Bazley's bounds for two particles on a sphere around a magnetic monopole, with Rydberg-dressed repulsion

Two charged particles on a sphere that is pierced evenly by one flux quantum have H = ½(π₁² + π₂²) + V, with V = 30/(1 + r⁶) along the chord r, for unit radius. The π are kinetic momenta, every Landau level is kept, and there is no Zeeman term. E is the lowest level with total angular momentum 0, whose states are spatially antisymmetric.

Bounds are rounded outwards (lower ones down, upper ones up). Gaps come from the printed numbers.

Write the state as f(r) times the free state in the lowest Landau level. On f, H = 1/2 + K + V, and means ⟨…⟩ have the weight r³ on [0, 2]. Here Krᵏ = ¼k(k + 4) rᵏ − k(k + 2) rᵏ⁻², so Kr² = −8 + 3r². ⟨Krᵏ⟩ = 0 gives ⟨r²⟩ = 8/3, ⟨r⁴⟩ = 8, ⟨r⁶⟩ = 128/5, ⟨r⁸⟩ = 256/3 and ⟨r¹⁰⟩ = 2048/7.

K has eigenfunctions f₀ = 1 and f₁ = 1 − (3/8)r², at 0 and 3, and ⟨f₁²⟩ = ⟨1 − (3/4)r² + (9/64)r⁴⟩ = 1 − 2 + 9/8 = 1/8. If P projects on the first n, Schwarz's inequality gives Bazley's V ≥ P(PV⁻¹P)⁻¹P. K plus this smaller operator is an n × n matrix with all other levels untouched, so its levels are lower bounds. V⁻¹ = (1 + r⁶)/30 needs
⟨f₀|1 + r⁶|f₀⟩ = ⟨1 + r⁶⟩ = 1 + 128/5 = 133/5
⟨f₀|1 + r⁶|f₁⟩ = ⟨1 − (3/8)r² + r⁶ − (3/8)r⁸⟩ = 1 − 1 + 128/5 − 32 = −32/5
⟨f₁|1 + r⁶|f₁⟩ = ⟨1 − (3/4)r² + (9/64)r⁴ + r⁶ − (3/4)r⁸ + (9/64)r¹⁰⟩ = 803/280.
Normalized, V⁻¹ ≈ [[0.8867, −0.6034], [−0.6034, 0.7648]], which is inverted before rounding.
n = 1 gives the level 30/(133/5) ≈ 1.128 < 3, so E − 1/2 ≥ 1.127.
For n = 2, inverting and adding K gives [[2.4355, 1.9216], [1.9216, 5.8238]], with lowest eigenvalue 4.12965 − √(1.69415² + 1.9216²) ≈ 1.568 < 8, so E − 1/2 ≥ 1.567.

Rayleigh–Ritz in the same functions gives upper bounds. Here are the bounds on E − 1/2, with gaps relative to V's shift of this level, about 1.58.
n | lower | upper | gap
1 | 1.127 | 3.601 | 157%
2 | 1.567 | 1.600 | 2.1%
4 | 1.5784 | 1.5836 | 0.33%
8 | 1.582719 | 1.582740 | 0.0013%
16 | 1.5827387570 | 1.5827387581 | 7.0×10⁻⁸%
Altogether 2.0827387570 ≤ E ≤ 2.0827387581.